Using the spin of an open shell in a 2-RDM bound: 6 electrons in 6 orbitals of triplet meta-xylylene with its C5–C6–C7–H14 dihedral at 150°

Triplet meta-xylylene (C₈H₈, SMILES [CH2]c1cccc([CH2])c1, with its heavy atoms numbered from the left), turned about its C6–C7 bond so that the dihedral C5–C6–C7–H14 is 150° (from 180°). Bond lengths in Å: C2–C3, C5–C6 1.43; C6–C8, C2–C8 1.41. We keep 6 electrons in 6 delocalized ROHF/6-31G orbitals of the triplet, named by their main parts, and freeze the other 50. Filled in the mean field: 1 = π(C3–C2–C8) + π(C5–C6–C8), 2 = π(C3–C2–C8) − π(C5–C6–C8). Half filled: 3 = p(C7) + p(C1), 4 = p(C7) − p(C1). Empty: 5 = π*(C5–C6–C8) − π*(C3–C2–C8), 6 = π*(C5–C6–C8) + π*(C3–C2–C8).

H = Σ h_pq E_pq + ½ Σ (pq|rs)(E_pq E_rs − δ_qr E_ps), where E_pq = a_p†a_q + b_p†b_q, and a and b annihilate up and down electrons. Our bounds are for this finite model, defined by these rounded integrals, with h_pq = h_qp, (pq|rs) = (qp|rs) = (rs|pq) and all others zero. Repulsion integrals under 15 were replaced by their mean field. All energies are in millihartree.
h11 = −1764, h22 = −1582, h33 = −1331, h44 = −1292, h55 = −1265, h66 = −1281, h12 = 15, h13 = 26, h14 = 5, h16 = 41, h23 = 14, h24 = 45, h25 = −149, h34 = −5, h35 = −5, h36 = 81, h45 = 43, h46 = −5, h56 = −2
(11|11) = 360, (11|22) = 283, (11|33) = 245, (11|44) = 223, (11|55) = 298, (11|66) = 371, (22|22) = 296, (22|33) = 219, (22|44) = 230, (22|55) = 306, (22|66) = 295, (33|33) = 319, (33|44) = 273, (33|55) = 228, (33|66) = 254, (44|44) = 283, (44|55) = 238, (44|66) = 231, (55|55) = 327, (55|66) = 318, (66|66) = 402
(12|12) = 70, (13|13) = 32, (14|14) = 16, (15|15) = 46, (16|16) = 69, (23|23) = 24, (24|24) = 39, (25|25) = 63, (26|26) = 44, (34|34) = 143, (35|35) = 24, (36|36) = 31, (45|45) = 38, (46|46) = 15, (56|56) = 96
(11|13) = −46, (11|25) = 62, (11|36) = −44, (22|16) = −35, (22|24) = 24, (22|25) = 22, (22|45) = −24, (33|12) = −15, (33|13) = 17, (33|23) = −19, (33|24) = −42, (33|25) = 18, (33|34) = 41, (33|35) = 19, (33|36) = 17, (33|45) = 43, (33|56) = 16, (44|13) = 23, (44|24) = −27, (44|34) = −30, (44|36) = 22, (44|45) = 28, (44|56) = −15, (55|16) = −40, (55|24) = 22, (55|25) = 30, (55|45) = −23, (66|13) = −45, (66|25) = 71, (66|36) = −47
(12|15) = 45, (12|23) = 21, (12|26) = −44, (12|34) = −55, (12|35) = −19, (12|56) = −78, (13|16) = −24, (13|36) = 29, (14|23) = −17, (14|34) = 40, (14|35) = 16, (15|26) = −43, (15|56) = −53, (16|25) = −23, (16|36) = −22, (23|34) = −56, (23|35) = −22, (23|46) = −15, (23|56) = −23, (24|25) = −19, (24|45) = −36, (25|45) = 17, (26|56) = 53, (34|35) = 56, (34|46) = 39, (34|56) = 61, (35|46) = 17, (35|56) = 21, (36|45) = 15

How cheaply can we narrow the window on the energy E of the lowest triplet, and how much comes from its spin alone? The variational 2-RDM (two-electron reduced density matrix) lower bound, or bootstrap, is a semidefinite program. Its unknowns are the one- and two-body moments (expectation values), and it minimizes ⟨H⟩ under conditions that the true state meets. The moments that it finds, the minimizer, need not be those of any state. They can be taken real, and averaged over spin rotations. For an open shell, averaging over rotations makes the program smaller but the bound weaker. We start with the sum rules ⟨N⟩ = 6, ⟨E_pq N⟩ = 6⟨E_pq⟩ and ⟨S²⟩ = 2, and with ⟨O†O⟩ ≥ 0 for every O that removes two electrons (the P condition), adds two (Q) or moves one (G). Our plan from the start is to take the state with Sz = S in place of the average over rotations. In the first step we compare that with some cheap conditions, and then we set a target for the gap. At each later step we try further conditions, going on to larger ones, up to a limit, if none gains much. We shortlist them by their results, and from that list keep the cheapest that meets the target, or else the cheapest that gains at least nine tenths as much as the best.

For orbital 1, say, α1 = a1†a1, β1 = b1†b1, α1′ = 1 − α1, n1 = E11, m1 = 2 − n1, S1 is its spin, and z1, s1 and d1 project on zero, single and double occupation. A configuration lists the number of electrons in each orbital. The upper bound comes from a trial state, here the lowest triplet eigenvector, at −5855.48. Its main configurations, with their weights rounded down, are 221100 90.7%, 211110 3.7%, 111111 0.99%, 201120 0.96%, 121101 0.80%, 211200 0.66%. Numbers are computed in floating point unless they are called proved. Proved bounds are rounded outwards. Unproved energies and gains can be off by 1 in their last digit, as we round them so that they add up. Working uses the printed numbers, an expectation value given without working uses the unrounded moments, and a 0 may be a small number rounded.

Step 1. P, Q and G give −5868.92, which leaves a gap of 13.44. We show a few of the moments, rounded, in units of 10⁻⁴. We mostly pick ones that differ a lot from the trial state's, or that a test below depends on.
moment | meaning | trial state | minimizer
z1 | orbital 1 empty | 77 | 212
m1n6 | holes in orbital 1 times electrons in orbital 6 | 431 | 775
S1·S4 | spin correlation of orbital 1 and orbital 4 | −4 | 78
S4·S6 | spin correlation of orbital 4 and orbital 6 | −11 | 79
E51² | a pair from orbital 1 to orbital 5 | −692 | −1628
E62² | a pair from orbital 2 to orbital 6 | −601 | −1544
E62E15 | electrons from orbital 2 to orbital 6 and from orbital 5 to orbital 1 | −101 | −289
Against the trial state, the minimizer changes the terms of H that move no electrons by +12.6. Among the others, it saves most on moving a pair from orbital 1 to orbital 5 (−4.3), then a pair from orbital 2 to orbital 6 (−4.2), then a pair from orbital 1 to orbital 6 (−4.1).

To find the numbered tests, we scan thousands of simple inequalities at the minimizer, and pick a few that it breaks, favouring short ones with a large estimated gain.

Erdahl's T1 condition is ⟨O†O + OO†⟩ ≥ 0 for any sum O of products of three annihilators. The three-body terms cancel.
(1) This tests the amplitude for moving an electron from orbital 2 to orbital 5 with the T1 operators u = a1b4a6, v = a2b4a5 and w = a2b2a4, writing (u,v) for ⟨u†v + vu†⟩.
(u,u) = ⟨α1β4α6 + α1′β4′α6′⟩ = ⟨α1′ − α1′β4 − α1′α6 + β4α6⟩ = 264 − 169 − 176 + 95 = 14
(v,v) = ⟨α2β4α5 + α2′β4′α5′⟩ = ⟨α2′ − α2′β4 − α2′α5 + β4α5⟩ = 461 − 210 − 256 + 270 = 265
(w,w) = ⟨α2β2α4 + α2′β2′α4′⟩ = ⟨α4 + α2′β2′ − α2′α4 − β2′α4⟩ = 5024 + 234 − 304 − 210 = 4744
(u,v) = ⟨a1†a6†a5a2⟩ = 97
(u,w) = 0
(v,w) = ⟨a5†b4†b2a4⟩ = 844
For O = 8u − 5v + w, (O,O) = 64(14) + 25(265) + 4744 − 80(97) + 16(0) − 10(844) = −3935, which is impossible. The trial state gives 6333. Mixing in 3935/10268 ≈ 38% of the trial state would repair it, so alone it can close at most that much of the gap.

(2) The spin of orbital 4 can couple to orbital 1 only while that holds one electron, and S1·S4 is −¾ in a singlet and ¼ in a triplet. So S1·S4 ≤ ¼ s1.
⟨¼ s1 − S1·S4⟩ = ¼(103) − 78 ≈ −52, which is impossible. The trial state gives 61.

Braces limit O to some orbitals. Three sets in braces give the orbitals for each of O's three factors. Doublet or quartet limits O to that spin. We can ask that a few orbitals have a positive reduced density matrix, with only the electron numbers and spins that the other orbitals can complete. Its higher moments are new unknowns, shared with any other condition on those orbitals.
A condition's cost is its number of Lagrange multipliers: one for an equation or inequality, and r(r + 1)/2 for each spin block with r rows, which makes 2034 for P, Q and G. Its least eigenvalue is that of its matrix at the current minimizer, in the moments' units, with a row for each distinct product of operators. Its gain is the rise in the bound when we add it and solve again. A density matrix has a row for each allowed state. Higher moments are chosen to make the least eigenvalue as large as possible, even where kept conditions share them.
Instead of averaging over rotations, we can take the member |ψ⟩ of the multiplet with Sz = S. Its up and down moments are then separate unknowns, the sum rules say that N↑ − 4, N↓ − 2 and S₊ = Σ a_p†b_p annihilate it, and each block has one change in Sz instead of one spin.
To search for good orbitals for a type of condition, we estimate the gains of many choices, solve with up to three of the most promising, and list the best. Other candidates may just take the orbitals of a numbered test. In all we solve with 15 conditions, and list 9.
condition | cost | least eigenvalue | gain
(1) alone | 1 | – | 0.45
(1) with any coefficients | 6 | −44 | 0.46
density matrix of {1,4} | 15 | −26 | 0.18
(2) for every choice of orbitals | 30 | – | 0.65
density matrix of {1,3,6} | 103 | −7.8 | 1.30
quartet T1 | 210 | −46 | 1.35
T1 on {1,2,5,6} | 220 | −49 | 1.49
T1 on {1,6}{1,2,5,6}{2,3,4,5,6} | 1008 | −113 | 5.75
P, Q and G for Sz = S | 5772 | – | 9.80
Taking Sz = S gains most in this table, but we put a low cap on the others' cost. Adding all of T1 instead would gain 10.67 at a cost of 2695. As planned, we take Sz = S from now on, and the gap falls to 3.64. We set a target of 0.5.

Step 2.
moment | meaning | trial state | minimizer
d6 | orbital 6 doubly occupied | 69 | 100
m1n5 | holes in orbital 1 times electrons in orbital 5 | 189 | 314
m2n6 | holes in orbital 2 times electrons in orbital 6 | 173 | 295
α4 − β4 | spin density of orbital 4 | 9599 | 9532
α6 − β6 | spin density of orbital 6 | 51 | 98

(3) This tests the amplitude for moving two electrons from orbitals 1 and 2 to orbitals 3 and 4 with the T1 operators u = b1b2a6, v = a1b2b6 and w = b3b4a6.
(u,u) = ⟨β1β2α6 + β1′β2′α6′⟩ = ⟨α6 + β1′β2′ − β1′α6 − β2′α6⟩ = 255 + 104 − 198 − 115 = 46
(v,v) = ⟨α1β2β6 + α1′β2′β6′⟩ = ⟨β6 + α1′β2′ − α1′β6 − β2′β6⟩ = 157 + 70 − 111 − 84 = 32
(w,w) = ⟨β3β4α6 + β3′β4′α6′⟩ = ⟨1 − β3 − β4 − α6 + β3β4 + β3α6 + β4α6⟩ = 10000 − 176 − 258 − 255 + 33 + 122 + 31 = 9497
(u,v) = ⟨−a1†b6†b1a6⟩ = 42
(u,w) = ⟨b3†b4†b2b1⟩ = −429
(v,w) = 0
For O = 20u − 19v + w, (O,O) = 400(46) + 361(32) + 9497 − 760(42) + 40(−429) − 38(0) = −9631, which is impossible. The trial state gives 8351.

(4) The spin of orbital 1 can couple to orbital 6 only while that holds one electron. So S1·S6 ≤ ¼ s6.
⟨¼ s6 − S1·S6⟩ = ¼(212) − 59 = −6, which is impossible. The trial state gives 7.5. So alone it can close at most 6/13.5 ≈ 44% of the gap.

Spin-resolved P, Q and G count only the part of O|ψ⟩ whose spin equals its Sz = M ≥ 0. With O′ = [S₊, O] and O″ = [S₊, O′], its squared norm is ⟨O†O⟩ − ⟨O′†O′⟩/(2M + 2) + ⟨O″†O″⟩/(2(2M + 2)(2M + 3)).
We solve with 26 conditions, and list 12. From a long list like this one we also drop some at random, but never the best of all.
condition | cost | least eigenvalue | gain
(4) alone | 1 | – | 0.03
(4) for every choice of orbitals | 30 | – | 0.03
T1 on {6}{1,3}{2,4} | 176 | −16 | 0.08
T1 on {3}{4,5}{1,3,6} | 230 | −24 | 0.17
density matrices of {1,2,6} and {1,3,6} | 410 | – | 0.47
T1 on {1,3,5,6} | 620 | −15 | 0.23
density matrices of {1,2,6}, {1,3,6}, {1,4,6} and {1,5,6} | 820 | – | 0.53
spin-resolved P | 906 | −25 | 0.11
spin-resolved Q | 906 | −26 | 0.14
T1 on {1,3,4,5,6} | 2660 | −39 | 1.00
spin-resolved G | 3960 | −46 | 0.43
T1 on {1,2,3,4}{1,2,3,4}{2,3,4,5,6} | 4964 | −40 | 2.27
We keep T1 on {1,2,3,4}{1,2,3,4}{2,3,4,5,6}, and the gap falls to 1.37.

Step 3.
moment | meaning | trial state | minimizer
m1m2 | holes in orbital 1 times holes in orbital 2 | 133 | 201
m2n6 | holes in orbital 2 times electrons in orbital 6 | 173 | 234
α3 − β3 | spin density of orbital 3 | 9697 | 9676
α4 − β4 | spin density of orbital 4 | 9599 | 9582
E61² | a pair from orbital 1 to orbital 6 | −1418 | −1491

We solve with 9 conditions, and list 7.
condition | cost | least eigenvalue | gain
density matrix of {1,3,6} | 205 | – | 0.11
density matrices of {1,2,6}, {1,3,6}, {1,5,6} and {2,4,5} | 820 | – | 0.18
spin-resolved P | 906 | −2.3 | 0.02
spin-resolved Q | 906 | −8.1 | 0.03
T1 on {1,2,3,5,6} | 2660 | −17 | 0.32
T1 on {1,3,4,5,6} | 2660 | −14 | 0.16
spin-resolved G | 3960 | −40 | 0.12
We keep T1 on {1,2,3,5,6}, and the gap falls to 1.05.

Step 4.
moment | meaning | trial state | minimizer
m2 | holes in orbital 2 | 826 | 857
m1m2 | holes in orbital 1 times holes in orbital 2 | 133 | 175
α3 − β3 | spin density of orbital 3 | 9697 | 9682
α4 − β4 | spin density of orbital 4 | 9599 | 9578
E61² | a pair from orbital 1 to orbital 6 | −1418 | −1466
Against the trial state, the minimizer changes the terms of H that move no electrons by +2.12. Among the others, it saves most on moving a pair from orbital 1 to orbital 6 (−0.33), then an electron from orbital 1 to orbital 6 (−0.31), then an electron from orbital 2 to orbital 5 (−0.31).

T2 is like T1, but for products of a creator followed by two annihilators.
We solve with 9 conditions, and list 7.
condition | cost | least eigenvalue | gain
density matrices of {1,2,6}, {1,3,6}, {1,5,6} and {2,4,5} | 820 | – | 0.04
density matrices of {1,2,3}, {1,2,4}, {1,2,5} and {2,4,5} | 820 | – | 0.04
spin-resolved P | 906 | −2.8 | 0.02
spin-resolved Q | 906 | −4.3 | 0.02
T2 on {1,2,3} | 1422 | 20 | 0.00
spin-resolved G | 3960 | −7.4 | 0.06
T1 on {1,2,4,5}{1,2,4,5}{2,3,4,5,6} | 4964 | −13 | 0.36
We keep T1 on {1,2,4,5}{1,2,4,5}{2,3,4,5,6}, and the gap falls to 0.69.

Step 5.
moment | meaning | trial state | minimizer
m2 | holes in orbital 2 | 826 | 853
n5 | electrons in orbital 5 | 790 | 816
α3 − β3 | spin density of orbital 3 | 9697 | 9679
α4 − β4 | spin density of orbital 4 | 9599 | 9580
E52 | an electron from orbital 2 to orbital 5 | 91 | 94

We solve with 11 conditions, and list 8.
condition | cost | least eigenvalue | gain
spin-resolved Q | 906 | −1.2 | 0.01
spin-resolved P | 906 | −0.44 | 0.00
T2 on {1,2,3} | 1422 | 20 | 0.00
T1 on {1,3,4,5,6} | 2660 | −2.6 | 0.03
spin-resolved G | 3960 | −14 | 0.03
T1 on {1,5,6}{1,3,5,6}{2,3,4,5,6} | 4694 | −5.4 | 0.17
all of T1 | 8610 | −6.3 | 0.38
T2 on {1,2,3,4,5,6}†{1,6}{1,2,3,6} | 11436 | −1.2 | 0.00
We keep all of T1, and the gap falls to 0.31.

T2′ extends T2 by letting each of its two squares add its own single annihilators, on any of the same orbitals, to O.
That meets the target. All three spin-resolved conditions, in place of our additions, would leave 3.13. Leaving out each addition in turn would lose 0.00, 0.00, 0.00 and 0.38. So T1 on {1,2,3,4}{1,2,3,4}{2,3,4,5,6}, the costliest that the target can spare, could now be dropped, which would save 4964 and leave a gap of 0.31. For comparison, P, Q and G for Sz = S would leave 0.04 with all of T2′ at a cost of 109632.

For the conditions that we kept, the Lagrange multipliers write H as a constant plus terms with nonnegative expectation values (a sum-of-squares certificate, too long to print). Rounding them and the trial state, checking in exact arithmetic and rounding the result outwards proves −5855.80 ≤ E ≤ −5855.48.
Evaluating the certificate in the trial state shows where the remaining gap is, rounded so as to add up: 0.02 in P, 0.02 in Q, 0.11 in G and 0.16 in all of T1. The other conditions have under 0.01 each.